Solvable potentials from below for a quadratic-plus-cubic potential in three dimensions

(a) A particle in three dimensions has H = −∇² + V with V = 2r³ − r² (ħ²/2m = 1). E₀ < E₁ < … are its levels among radial states. Bound the first levels from below, each by its own solvable potential, and enclose the spacing E₁ − E₀.
(b) As in (a), with V = 9r³ − r².

Bounds are rounded outwards (lower ones down, upper ones up). Percentages and bounds on E₁ − E₀ come from the rounded numbers as printed.

(a) Here ∇²ψ = ψ″ + 2ψ′/r, with weight r².

By the min–max principle, V ≥ V₀ + C everywhere puts each level at least C above the matching level of V₀. The best V₀ can differ for each n.

Level n = 0. The harmonic potential V₀ = 9r²/4 has levels eₙ = (3/2)(4n + 3). Since
  V − V₀ + 4/3 = 2r³ − 13r²/4 + 4/3 = 2r(r − 1)² + (3/4)(r − 4/3)² ≥ 0
min–max gives E₀ ≥ 9/2 − 4/3 = 19/6.

Level n = 1. The harmonic potential V₀ = 25r²/9 has levels eₙ = (5/3)(4n + 3). Since
  V − V₀ + 2 = 2r³ − 34r²/9 + 2 = (r − 5/4)²(2r + 7/8) + (25/72)(r − 27/20)² ≥ 0
min–max gives E₁ ≥ 35/3 − 2 = 29/3.

Level n = 2. The harmonic potential V₀ = 4r² has levels eₙ = 2(4n + 3). Since
  V − V₀ + 14/3 = 2r³ − 5r² + 14/3 = (r − 5/3)²(2r + 5/3) + 1/27 ≥ 0
min–max gives E₂ ≥ 22 − 14/3 = 52/3.

Upper bounds. The eigenvalues of H on any two-dimensional subspace, its Ritz values, lie above E₀ and E₁ in turn. Take φ = r² e^(−4r) and the orthogonal χ = (r − 7/8)φ. Matrix elements are taken as (g, Hh) = ∫(g′h′ + Vgh). Averaging over the normalized φ², ⟨rⁿ⁺¹⟩/⟨rⁿ⟩ = (n + 7)/8, so ⟨1/r²⟩ = 32/15, ⟨1/r⟩ = 4/3, ⟨r⟩ = 7/8, ⟨r²⟩ = 7/8, ⟨r³⟩ = 63/64, ⟨r⁴⟩ = 315/256 and ⟨r⁵⟩ = 3465/2048. Then
  (φ, Hφ) = ⟨2r³ − r² + 16 − 16/r + 4/r²⟩ = 63/32 − 7/8 + 16 − 64/3 + 128/15 = 687/160
  (φ, Hχ) = ⟨2r⁴ − 11r³/4 + 7r²/8 + 16r − 34 + 20/r − 7/(2r²)⟩ = 315/128 − 693/256 + 49/64 + 14 − 34 + 80/3 − 112/15 = −359/1280
  (χ, Hχ) = ⟨2r⁵ − 9r⁴/2 + 105r³/32 + 975r²/64 − 52r + 225/4 − 91/(4r) + 49/(16r²)⟩ = 3465/1024 − 2835/512 + 6615/2048 + 6825/512 − 91/2 + 225/4 − 91/3 + 98/15 = 13893/10240
  ‖χ‖² = ⟨r² − 7r/4 + 49/64⟩ = 7/8 − 49/32 + 49/64 = 7/64
The Ritz values solve (E − 687/160)(E − 13893/1120) = 128881/179200, so E₀ ≤ 9351/1120 − √((2271/560)² + 128881/179200) < 4.21 and E₁ ≤ 9351/1120 + √((2271/560)² + 128881/179200) < 12.50.

So 3.16 ≤ E₀ ≤ 4.21 and 9.66 ≤ E₁ ≤ 12.50, which gives 5.45 ≤ E₁ − E₀ ≤ 9.34. Numerically (not certified) the levels are 3.668, 10.874 and 19.192, so the lower bounds 3.16, 9.66 and 17.33 miss by 7.0%, 17% and 26% of the first spacing.

(b) Level n = 0. The harmonic potential V₀ = 9r² has levels eₙ = 3(4n + 3). Since
  V − V₀ + 11/6 = 9r³ − 10r² + 11/6 = (r − 3/4)²(9r + 29/16) + (27/16)(r − 25/36)² ≥ 0
min–max gives E₀ ≥ 9 − 11/6 = 43/6.

Level n = 1. The harmonic potential V₀ = 49r²/4 has levels eₙ = (7/2)(4n + 3). Since
  V − V₀ + 13/3 = 9r³ − 53r²/4 + 13/3 = (r − 1)²(9r + 4) + (3/4)(r − 2/3)² ≥ 0
min–max gives E₁ ≥ 49/2 − 13/3 = 121/6.

Level n = 2. The harmonic potential V₀ = 16r² has levels eₙ = 4(4n + 3). Since
  V − V₀ + 9 = 9r³ − 17r² + 9 = (r − 5/4)²(9r + 63/16) + (25/16)(r − 27/20)² ≥ 0
min–max gives E₂ ≥ 44 − 9 = 35.

Upper bounds. Take φ = r² e^(−5r) and the orthogonal χ = (r − 7/10)φ. Averaging over the normalized φ², ⟨rⁿ⁺¹⟩/⟨rⁿ⟩ = (n + 7)/10, so ⟨1/r²⟩ = 10/3, ⟨1/r⟩ = 5/3, ⟨r⟩ = 7/10, ⟨r²⟩ = 14/25, ⟨r³⟩ = 63/125, ⟨r⁴⟩ = 63/125 and ⟨r⁵⟩ = 693/1250. Then
  (φ, Hφ) = ⟨9r³ − r² + 25 − 20/r + 4/r²⟩ = 567/125 − 14/25 + 25 − 100/3 + 40/3 = 1122/125
  (φ, Hχ) = ⟨9r⁴ − 73r³/10 + 7r²/10 + 25r − 85/2 + 20/r − 14/(5r²)⟩ = 567/125 − 4599/1250 + 49/125 + 35/2 − 85/2 + 100/3 − 28/3 = 311/1250
  (χ, Hχ) = ⟨9r⁵ − 68r⁴/5 + 581r³/100 + 2451r²/100 − 65r + 225/4 − 91/(5r) + 49/(25r²)⟩ = 6237/1250 − 4284/625 + 36603/12500 + 17157/1250 − 91/2 + 225/4 − 91/3 + 98/15 = 10869/6250
  ‖χ‖² = ⟨r² − 7r/5 + 49/100⟩ = 14/25 − 49/50 + 49/100 = 7/100
The Ritz values solve (E − 1122/125)(E − 21738/875) = 96721/109375, so E₀ ≤ 14796/875 − √((6942/875)² + 96721/109375) < 8.93 and E₁ ≤ 14796/875 + √((6942/875)² + 96721/109375) < 24.90.

So 7.16 ≤ E₀ ≤ 8.93 and 20.16 ≤ E₁ ≤ 24.90, which gives 11.23 ≤ E₁ − E₀ ≤ 17.74. Numerically (not certified) the levels are 7.848, 22.033 and 38.135, so the lower bounds 7.16, 20.16 and 35.00 miss by 4.9%, 13% and 22% of the first spacing.